Energy bounds for the spin-1 transverse-field Ising chain with bonds from the substitution A → AB, B → BABA

An infinite chain has spins Sₙ of length 1 (ħ = 1). A bond of type A adds −SˣₙSˣₙ₊₁ to H, and one of type B adds −0.25 SˣₙSˣₙ₊₁. Each site adds −0.5 Sᶻₙ. The letters are those of the infinite word that A → AB, B → BABA generates. Bound the ground-state energy per site, e.

Bounds are rounded outwards (lower ones down, upper ones up). Gaps come from the printed bounds.

The word begins ABBABABABAABBABAABBABAAB. The letter counts transform by [[1, 2], [1, 2]], with leading eigenvalue 3, so A and B have frequencies 1/2 and 1/2. Counting longer words in the substituted ones gives theirs likewise. Share each term equally among the windows of three spins that hold it. H is the sum of the windows' operators, so e is at least the mean of their lowest levels.

bonds | frequency | operator | lowest level
AA | 1/8 | −0.5 Sˣ₁Sˣ₂ − 0.5 Sˣ₂Sˣ₃ − (1/6) Sᶻ₁ − (1/6) Sᶻ₂ − (1/6) Sᶻ₃ | −1.0695
AB | 3/8 | −0.5 Sˣ₁Sˣ₂ − 0.125 Sˣ₂Sˣ₃ − (1/6) Sᶻ₁ − (1/6) Sᶻ₂ − (1/6) Sᶻ₃ | −0.7657
BA | 3/8 | −0.125 Sˣ₁Sˣ₂ − 0.5 Sˣ₂Sˣ₃ − (1/6) Sᶻ₁ − (1/6) Sᶻ₂ − (1/6) Sᶻ₃ | −0.7657
BB | 1/8 | −0.125 Sˣ₁Sˣ₂ − 0.125 Sˣ₂Sˣ₃ − (1/6) Sᶻ₁ − (1/6) Sᶻ₂ − (1/6) Sᶻ₃ | −0.5273

So e ≥ −0.7739.

On four spins equal shares give −0.7649. Shares may depend on the word, if they still add up along the chain. These optimized and rounded ones do better:

bonds | frequency | operator | lowest level
AAB | 1/8 | −0.36 Sˣ₁Sˣ₂ − 0.42 Sˣ₂Sˣ₃ − 0.03 Sˣ₃Sˣ₄ − 0.14 Sᶻ₁ − 0.18 Sᶻ₂ − 0.18 Sᶻ₃ − 0.02 Sᶻ₄ | −0.90085
ABA | 1/4 | −0.22 Sˣ₁Sˣ₂ − 0.18 Sˣ₂Sˣ₃ − 0.22 Sˣ₃Sˣ₄ − 0.08 Sᶻ₁ − 0.16 Sᶻ₂ − 0.16 Sᶻ₃ − 0.08 Sᶻ₄ | −0.71545
ABB | 1/8 | −0.22 Sˣ₁Sˣ₂ − 0.16 Sˣ₂Sˣ₃ − 0.07 Sˣ₃Sˣ₄ − 0.08 Sᶻ₁ − 0.16 Sᶻ₂ − 0.22 Sᶻ₃ − 0.02 Sᶻ₄ | −0.59909
BAA | 1/8 | −0.04 Sˣ₁Sˣ₂ − 0.42 Sˣ₂Sˣ₃ − 0.36 Sˣ₃Sˣ₄ − 0.02 Sᶻ₁ − 0.18 Sᶻ₂ − 0.16 Sᶻ₃ − 0.14 Sᶻ₄ | −0.90367
BAB | 1/4 | −0.04 Sˣ₁Sˣ₂ − 0.56 Sˣ₂Sˣ₃ − 0.03 Sˣ₃Sˣ₄ − 0.02 Sᶻ₁ − 0.24 Sᶻ₂ − 0.24 Sᶻ₃ − 0.02 Sᶻ₄ | −0.74495
BBA | 1/8 | −0.06 Sˣ₁Sˣ₂ − 0.14 Sˣ₂Sˣ₃ − 0.22 Sˣ₃Sˣ₄ − 0.02 Sᶻ₁ − 0.24 Sᶻ₂ − 0.16 Sᶻ₃ − 0.08 Sᶻ₄ | −0.59972

So e ≥ −0.7406.

From above, cut the chain into blocks in symmetrized ground states, so that cut bonds average to zero. For example, open blocks have ground energies −1.307 for A, −1.016 for B, −2.865 for AAB, −2.729 for ABA, −2.367 for ABB and −2.386 for BAB. Optimized cuts give e ≤ −0.616 for blocks of up to 2 spins, −0.689 for 4, −0.710 for 6, −0.71699 for 8 and −0.721 for 10. With up to six, the main blocks are ABAAB (33% of the spins), AABAB (25%) and AABBA (17%). After 6 substitutions A and B become blocks of 486 and 972 spins that tile the chain with the frequencies of A and B. On them, matrix-product states of bond dimension 16 have energies of at most −357.41 and −716.08, so the mean energy over the mean length gives e ≤ −0.7362.

In the optimized lower bounds below, each window may pass to the next any operator on their common spins, which can beat the shares printed above. A gap is the distance to −0.7362, as a fraction of |e| ≈ 0.7362.

spins | words | equal shares | gap | optimized | gap | time
3 | 4 | −0.7739 | 5.1% | −0.7460 | 1.3% | 0.2 s
4 | 6 | −0.7649 | 3.9% | −0.7384 | 0.30% | 0.8 s

Hence −0.7384 ≤ e ≤ −0.7362. The lower bound comes from the optimized windows of four spins in this table, by a separate certificate that is not printed.